Temple and Schur bounds for V₆ as an octahedron

All 6 sites are V⁴⁺ (s = 1/2). H = Σ J Sᵢ·Sⱼ over 12 bonds (model values, cm⁻¹):
J = 24 on 2–3
J = 20 on 1–2, 1–3, 1–4, 1–5, 2–5, 2–6, 3–4, 4–5, 4–6, 5–6
J = 15 on 3–6
Bound E(S), the lowest energy of total spin S, and find the ground state's spin.

Bounds are rounded outwards (lower ones down, upper ones up), and the terms of Schur's sum are rounded up. Errors and differences come from the printed numbers.

With S(…) summing spins, H is H₀ = 20 S(1,6)·S(3,5) + 20 S(1,3,5,6)·S(2,4) plus V = 4 S₂·S₃ − 5 S₃·S₆. If S(1,6), S(3,5), S(1,3,5,6) and S(2,4) have spins a, b, c and d, H₀ has Kambe's levels ε = −10 a(a+1) − 10 b(b+1) − 10 d(d+1) + 10 S(S+1). Piece by piece,
  4 S₂·S₃ ≥ −4×(1/2)×(1/2 + 1) = −3
  −5 S₃·S₆ ≥ −5×(1/2)×(1/2) = −1.25
So V ≥ −3 − 1.25 = −4.25.

By Weyl, a sector's nth level is at least its nth ε − 4.25; ρ is this bound for n = 2. Its first Kambe state has ⟨H⟩ = η ≥ E, where each bond of V adds J × projection factors × the dot product of the groups it joins. V's squared elements w to other states follow from 6j symbols, and only nonzero ones are listed. Temple gives E ≥ η − Σw/(ρ − η) if η < ρ. The Schur complement gives E ≥ L if L < ρ and Σ w/(ε − 4.25 − L) ≤ η − L.

S = 0, 5 multiplets: (a, b, c, d) = (1, 1, 1, 1) at ε = −60, (1, 1, 0, 0) at −40, (0, 1, 1, 1) at −40, (1, 0, 1, 1) at −40, …
  η = −60 + 4×(1/2)×(1/4)×(−2) − 5×(1/2)×(1/2)×(−1) = −59.75, and ρ = −44.25.
  To (1, 1, 0, 0) at −40: w = 4²×1/8 = 2
  To (0, 1, 1, 1) at −40: w = 5²×1/8 = 3.125
  To (1, 0, 1, 1) at −40: w = (4 + 5)²×1/8 = 10.125
  Temple: E ≥ −59.75 − 15.25/15.5 ≥ −60.734.
  Schur: L = −60.679 works, as 2/16.429 + 3.125/16.429 + 10.125/16.429 ≤ 0.1218 + 0.1903 + 0.6163 = 0.9284 ≤ 0.929.

S = 1, 9 multiplets: (a, b, c, d) = (1, 1, 0, 1) at ε = −40, (1, 1, 1, 1) at −40, (1, 1, 2, 1) at −40, (0, 1, 1, 1) at −20, …
  η = −40 + 0 − 5×(1/2)×(1/2)×(−2) = −37.5. The lowest ε is degenerate, so Weyl's E ≥ −44.25 stands.

Diagonalization certifies −60.48546 ≤ E(0) ≤ −60.48545. Errors from that upper end, relative to η − E ≈ −59.75 + 60.48545 = 0.73545, with Schur and Ritz keeping the lowest Kambe states exactly:
  Weyl: ≥ −64.25 (512%)
  Temple: ≥ −60.734 (34%)
  1 state: ≥ −60.679 (26%), ≤ −59.75 (100%)
  4 states: ≥ −60.48546 (<0.01%), ≤ −60.48545 (<0.01%)

For other spins Weyl gives E(2) ≥ −4.25 from (1, 1, 1, 1), E(3) ≥ 55.75 from (1, 1, 2, 1). So S = 0 is lowest, by between −44.25 + 60.48545 = 16.23545 and −37.5 + 60.48546 = 22.98546 cm⁻¹.